Order of two Bloch levels at N in a body-centred cubic lattice with space group Im3̄

A particle in the infinite continuum has H = −∇² + V, with

V = 0.2 C₁ + 0.1 C₂
C₁ = cos(x + y) + cos(x − y) + cyclic
C₂ = cos(3x + z) + cos(3x − z) + cyclic

Lengths are in units of a/2π and energies of (2πħ/a)²/2m, for a cube of side a. Reciprocal vectors G = (h, j, l) have integer entries with h + j + l even, and |G|² = h² + j² + l².

At Bloch vector k = (1/2, 1/2, 0), sector A is even under (x, y, z) → (x, y, −z), and odd under (−x, −y, −z). Sector B is even under (−x, −y, −z) and (x, y, −z). Bound their lowest levels, E_A and E_B, and Δ = E_B − E_A. “+ cyclic” adds the two images, under x → y → z → x, of all the terms before it in its sum.

Bounds are rounded outwards (lower ones down, upper ones up), and each term in a sum's upper bound is rounded up. Percentages, and bounds on Δ for this V, come from the printed numbers.

Term by term V ≥ −(0.2×6 + 0.1×6) = −1.8, and subdividing the cell proves V ≥ v = −0.908.

Sector A has symmetrized waves of kinetic energy 0.5, 1.5, 2.5, …, of which 14 are needed.

function | kinetic energy t | mean square
f₁ = sin(x/2 + y/2) | 0.5 | 1/2
f₂ = sin(3x/2 − y/2) | 2.5 | 1/2
f₃ = sin(x/2 − 3y/2) | 2.5 | 1/2
f₄ = sin(3x/2 + y/2) cos z | 3.5 | 1/4
f₅ = sin(x/2 + 3y/2) cos z | 3.5 | 1/4
f₆ = sin(3x/2 + 3y/2) | 4.5 | 1/2
f₇ = sin(x/2 + 5y/2) | 6.5 | 1/2
f₈ = sin(5x/2 − y/2) cos z | 7.5 | 1/4
f₉ = sin(3x/2 − 5y/2) | 8.5 | 1/2
f₁₀ = sin(x/2 − y/2) cos 3z | 9.5 | 1/4
f₁₁ = sin(x/2 + 3y/2) cos 3z | 11.5 | 1/4
f₁₂ = sin(x/2 − 7y/2) | 12.5 | 1/2
f₁₃ = sin(7x/2 + y/2) cos z | 13.5 | 1/4
f₁₄ = sin(3x/2 + 7y/2) | 14.5 | 1/2

C₁f₁ = −(1/2) f₁ + (1/2) f₂ − (1/2) f₃ + f₄ + f₅ + (1/2) f₆
C₂f₁ = −(1/2) f₇ − f₈ + (1/2) f₉ + f₁₀ + f₁₁ − (1/2) f₁₂ + f₁₃ + (1/2) f₁₄
Vf₁ = −0.1 f₁ + 0.1 f₂ − 0.1 f₃ + 0.2 f₄ + 0.2 f₅ + 0.1 f₆ − 0.05 f₇ − 0.1 f₈ + 0.05 f₉ + 0.1 f₁₀ + 0.1 f₁₁ − 0.05 f₁₂ + 0.1 f₁₃ + 0.05 f₁₄

So f₁ has energy θ = 0.5 − 0.1 = 0.4, and squared couplings (after normalization) w₂ = 0.1² = 0.01, w₃ = 0.1² = 0.01, w₄ = 0.2²/2 = 0.02, w₅ = 0.2²/2 = 0.02, w₆ = 0.1² = 0.01, w₇ = 0.05² = 0.0025, w₈ = 0.1²/2 = 0.005, w₉ = 0.05² = 0.0025, w₁₀ = 0.1²/2 = 0.005, w₁₁ = 0.1²/2 = 0.005, w₁₂ = 0.05² = 0.0025, w₁₃ = 0.1²/2 = 0.005 and w₁₄ = 0.05² = 0.0025. W = V − v is nonnegative with mean 0.808 in f₁, so Cauchy–Schwarz gives W ≥ |Wf₁⟩⟨Wf₁|/⟨f₁, Wf₁⟩ (Aronszajn). This rank-one term lifts the lowest level of −∇² + v from −0.408 to at least E, for any E between that and the next level, 0.592, at which Σ w/(t + v − E) ≤ 0.808²/(E + 0.408) − 0.808. At E = 0.36 the left side is 0.02/1.232 + 0.04/2.232 + 0.01/3.232 + 0.0025/5.232 + 0.005/6.232 + 0.0025/7.232 + 0.005/8.232 + 0.005/10.232 + 0.0025/11.232 + 0.005/12.232 + 0.0025/13.232 ≤ 0.0163 + 0.0180 + 0.0031 + 0.0005 + 0.0009 + 0.0004 + 0.0007 + 0.0005 + 0.0003 + 0.0005 + 0.0002 = 0.0414 and the right is at least 0.042, so E_A ≥ 0.36. V averages 0 in f₄, so f₁ + u f₄ has energy (0.4 + 0.2 u + 1.75 u²)/(1 + 0.5 u²), and u = −0.064 gives E_A ≤ 0.394.

Sector B starts at t = 0.5, 1.5, 2.5, …, of which 15 are needed.

function | t | mean square
g₁ = cos(x/2 + y/2) | 0.5 | 1/2
g₂ = cos(x/2 − y/2) cos z | 1.5 | 1/4
g₃ = cos(3x/2 − y/2) | 2.5 | 1/2
g₄ = cos(x/2 − 3y/2) | 2.5 | 1/2
g₅ = cos(3x/2 + y/2) cos z | 3.5 | 1/4
g₆ = cos(x/2 + 3y/2) cos z | 3.5 | 1/4
g₇ = cos(3x/2 + 3y/2) | 4.5 | 1/2
g₈ = cos(x/2 + 5y/2) | 6.5 | 1/2
g₉ = cos(5x/2 − y/2) cos z | 7.5 | 1/4
g₁₀ = cos(3x/2 − 5y/2) | 8.5 | 1/2
g₁₁ = cos(x/2 − y/2) cos 3z | 9.5 | 1/4
g₁₂ = cos(x/2 + 3y/2) cos 3z | 11.5 | 1/4
g₁₃ = cos(x/2 − 7y/2) | 12.5 | 1/2
g₁₄ = cos(7x/2 + y/2) cos z | 13.5 | 1/4
g₁₅ = cos(3x/2 + 7y/2) | 14.5 | 1/2

C₁g₁ = (1/2) g₁ + 2 g₂ + (1/2) g₃ + (1/2) g₄ + g₅ + g₆ + (1/2) g₇
C₂g₁ = (1/2) g₈ + g₉ + (1/2) g₁₀ + g₁₁ + g₁₂ + (1/2) g₁₃ + g₁₄ + (1/2) g₁₅
Vg₁ = 0.1 g₁ + 0.4 g₂ + 0.1 g₃ + 0.1 g₄ + 0.2 g₅ + 0.2 g₆ + 0.1 g₇ + 0.05 g₈ + 0.1 g₉ + 0.05 g₁₀ + 0.1 g₁₁ + 0.1 g₁₂ + 0.05 g₁₃ + 0.1 g₁₄ + 0.05 g₁₅

Here θ = 0.5 + 0.1 = 0.6, and w₂ = 0.4²/2 = 0.08, w₃ = 0.1² = 0.01, w₄ = 0.1² = 0.01, w₅ = 0.2²/2 = 0.02, w₆ = 0.2²/2 = 0.02, w₇ = 0.1² = 0.01, w₈ = 0.05² = 0.0025, w₉ = 0.1²/2 = 0.005, w₁₀ = 0.05² = 0.0025, w₁₁ = 0.1²/2 = 0.005, w₁₂ = 0.1²/2 = 0.005, w₁₃ = 0.05² = 0.0025, w₁₄ = 0.1²/2 = 0.005 and w₁₅ = 0.05² = 0.0025. Now W has mean 1.008, and E = 0.33 lies between −0.408 and 0.592. The sum is 0.08/0.262 + 0.02/1.262 + 0.04/2.262 + 0.01/3.262 + 0.0025/5.262 + 0.005/6.262 + 0.0025/7.262 + 0.005/8.262 + 0.005/10.262 + 0.0025/11.262 + 0.005/12.262 + 0.0025/13.262 ≤ 0.306 + 0.016 + 0.018 + 0.004 + 0.001 + 0.001 + 0.001 + 0.001 + 0.001 + 0.001 + 0.001 + 0.001 = 0.352, against 1.008²/0.738 − 1.008 ≥ 0.368, so E_B ≥ 0.33. V averages 0.1 in g₂, so g₁ + u g₂ has energy (0.6 + 0.4 u + 0.8 u²)/(1 + 0.5 u²), and u = −0.37 gives E_B ≤ 0.53.

So far −0.064 ≤ Δ ≤ 0.17, which leaves the order open. Now let P project on a sector's n functions of least kinetic energy, listed above or not. Ritz's upper bound ignores the rest. Schur's lower bound keeps the couplings to them, but lowers V to −0.908 among them. Aronszajn's lowers W = V + 0.908 ≥ 0 to WP(PWP)⁻¹PW, and also bounds the second level, which Temple's inequality needs.

sector | n | Ritz (upper) | Schur | Aronszajn | Temple | (upper − best lower)/splitting | time
A | 1 | 0.400 | 0.359 | 0.361 | −0.121 | 29% | 4 ms
A | 4 | 0.390 | 0.366 | 0.366 | 0.305 | 18% | 5 ms
A | 9 | 0.3764 | 0.3719 | 0.3720 | 0.3400 | 3.3% | 5 ms
A | 21 | 0.3738 | 0.3723 | 0.3723 | 0.3570 | 1.1% | 7 ms
A | 52 | 0.3724028 | 0.3723967 | 0.3723967 | 0.3722760 | 0.0045% | 14 ms
A | 119 | 0.37239709 | 0.37239703 | 0.37239703 | 0.37239516 | 4.4×10⁻⁵% | 43 ms
B | 1 | 0.60 | 0.29 | 0.33 | −0.05 | 200% | 4 ms
B | 4 | 0.522 | 0.502 | 0.503 | 0.457 | 14% | 5 ms
B | 9 | 0.5113 | 0.5073 | 0.5073 | 0.4815 | 3.0% | 6 ms
B | 21 | 0.5090 | 0.5076 | 0.5076 | 0.4943 | 1.0% | 8 ms
B | 52 | 0.5076969 | 0.5076933 | 0.5076933 | 0.5076288 | 0.0027% | 18 ms
B | 119 | 0.50769357 | 0.50769352 | 0.50769352 | 0.50769204 | 3.7×10⁻⁵% | 56 ms

Hence 0.13529643 ≤ Δ ≤ 0.13529654, and A is lower. Among all the levels at this k (uncertified), E_A is band 1 and E_B is band 2.

First-order perturbation theory gives Δ = 0.2. Second order gives 0.4 − 0.02/2 − 0.04/3 − 0.01/4 − 0.0025/6 − 0.005/7 − 0.0025/8 − 0.005/9 − 0.005/11 − 0.0025/12 − 0.005/13 − 0.0025/14 ≈ 0.3709 for A, which is provably too low, by about 1.1% of |Δ|. For B it gives 0.6 − 0.08/1 − 0.02/2 − 0.04/3 − 0.01/4 − 0.0025/6 − 0.005/7 − 0.0025/8 − 0.005/9 − 0.005/11 − 0.0025/12 − 0.005/13 − 0.0025/14 ≈ 0.4909, which is provably too low, by about 12% of |Δ|.

By Hellmann–Feynman, ⟨C⟩ is a level's slope in that term's amplitude. The means in the converged states are uncertified, and the last column is proved.

term | mean in f₁ | in state A | in g₁ | in state B | Δ without the term
C₁ | −1/2 | −0.73 | 1/2 | −0.31 | [0.000019, 0.000020]
C₂ | 0 | −0.08 | 0 | −0.07 | [0.134, 0.135]